Stability against breakup of charges (+3, −2, +3, −2) of masses (2, 2, 1, 1) in a plane

Four point charges move in a continuous plane, with H = Σ pᵢ²/2mᵢ + Σᵢ<ⱼ qᵢqⱼ/rᵢⱼ and ħ = 1. Particles 1 to 4 have charges +3, −2, +3, −2 and masses 2, 2, 1, 1. E is the bottom of the spectrum, at zero total momentum. Labels such as 12 name groups of particles. Is there a bound state, and by how much?

All bounds are rounded outwards (lower ones down, upper ones up), with T and the required −V rounded up. Percentages come from the printed numbers and, except the first trial function's, are rounded down.

By the HVZ theorem the continuum starts at the lowest breakup into two fragments. A trial energy proves binding only against lower bounds on those. A fragment with no attraction counts as 0, and a pair with attraction −g/r and ν = 1/mᵢ + 1/mⱼ has −2g²/ν. Triples are bounded below by a verified local energy (Barta) or by their pairs. Upper bounds come from Gaussians or from their own breakups. Rounded outwards:
12: g = 6, ν = 1, energy −72
14: g = 6, ν = 1.5, energy −48
23: g = 6, ν = 1.5, energy −48
34: g = 6, ν = 2, energy −36
123: [−72.107, −72.000], not shown to be below its pair 12
124: [−84.032, −83.600], at least 16% below its pair 12
134: [−48.083, −48.000], not shown to be below its pair 14
234: [−58.795, −58.435], at least 21% below its pair 23

The breakups are:
fragments | their charges | energy
12 + 34 | +1, +1 | −108
14 + 23 | +1, +1 | −96
124 + 3 | −1, +3 | [−84.032, −83.600]
123 + 4 | +4, −2 | [−72.107, −72.000]
234 + 1 | −1, +3 | [−58.795, −58.435]
134 + 2 | +4, −2 | [−48.083, −48.000]
13 + 24 | +6, −4 | 0
The lowest is 12 + 34.

A first trial function is exp(−Σ aᵢⱼrᵢⱼ²), with a₁₂ = 56, a₁₄ = 0.17, a₂₃ = 0.17, a₃₄ = 14 and the rest zero. Its kinetic energy is Σaν ≈ (56 × 1 + 0.17 × 1.5 + 0.17 × 1.5 + 14 × 2) ≈ 84.5. Each ⟨1/r⟩ is √(2π/Ω), where Ω is the pair's resistance in a network of conductances aᵢⱼ: Ω₁₂ = 0.01783, Ω₁₃ = 2.963, Ω₁₄ = 2.963, Ω₂₃ = 2.963, Ω₂₄ = 2.963, Ω₃₄ = 0.07100. The potential energy is −6 × 18.77 + 9 × 1.456 − 6 × 1.456 − 6 × 1.456 + 4 × 1.456 − 6 × 9.407 ≈ −167.6. The total, about −83.1, is 23% short of −108.000.

Sums of such Gaussians, with every aᵢⱼ locally optimized as a random search adds terms, under a growing cap on their widths (and, below 50 terms, for 8% weaker repulsions, as a first search without this stayed above the lowest breakup), give in ball arithmetic the upper bounds U. Margins are relative, and rounded down.
Gaussians | U | margin below −108.000 | seconds
1 | −83.9 | −22.4% | 0.05
3 | −101.5 | −6.02% | 0.2
8 | −106.8 | −1.12% | 0.5
20 | −106.689 | −1.22% | 1.1
60 | −108.545 | 0.504% | 2.3
200 | −108.723 | 0.669% | 7.9

U first passes −108.000 with 60 Gaussians. The system is bound, by at least 0.723. A separate splitting of H into triples gives E ≥ −126.78, so the binding energy is at most 18.8.

In the last trial state (⟨1/r⟩ is rounded so as to raise the energy, and ⟨r⟩ is uncertified):
pairs | qᵢqⱼ | ⟨1/r⟩ | ⟨r⟩ | ⟨r⟩ of the pair alone
12 | −6 | 20.926 | 0.104 | 0.0833
13 | +9 | 5.0487 | 0.324 | –
14 | −6 | 8.9601 | 0.275 | 0.125
23 | −6 | 7.6147 | 0.300 | 0.125
24 | +4 | 6.4906 | 0.290 | –
34 | −6 | 10.639 | 0.188 | 0.167
Its potential energy is thus V ≤ −217.43, and its kinetic energy is found to be T ≤ 66.131/m₁ + 63.781/m₂ + 20.364/m₃ + 23.405/m₄. For other masses the same state, best dilated, gives E ≤ −V²/(4T). That proves binding if it's below each breakup whose fragments don't have opposite charges, since a 1/r tail binds any that do. For example:
change | T | E ≤ | those breakups ≥ | verdict
m₁ × 0.8 | 117.00 | −101.01 | −100.00 (12 + 34) | bound
m₁ × 1.25 | 102.12 | −115.73 | −116.00 (12 + 34) | undecided
m₂ × 0.8 | 116.70 | −101.27 | −100.00 (12 + 34) | bound
m₂ × 1.25 | 102.35 | −115.47 | −116.00 (12 + 34) | undecided
m₃ × 0.8 | 113.82 | −103.83 | −104.00 (12 + 34) | undecided
m₃ × 1.25 | 104.66 | −112.92 | −112.00 (12 + 34) | bound
m₄ × 0.8 | 114.58 | −103.15 | −104.00 (12 + 34) | undecided
m₄ × 1.25 | 104.05 | −113.58 | −112.00 (12 + 34) | bound
At the original masses it's enough that −V ≥ 216.73 > √(4 × 108.73 × 108.000). The repulsions add up to at most 71.41 and can only raise thresholds, so they could all be 0.98% stronger.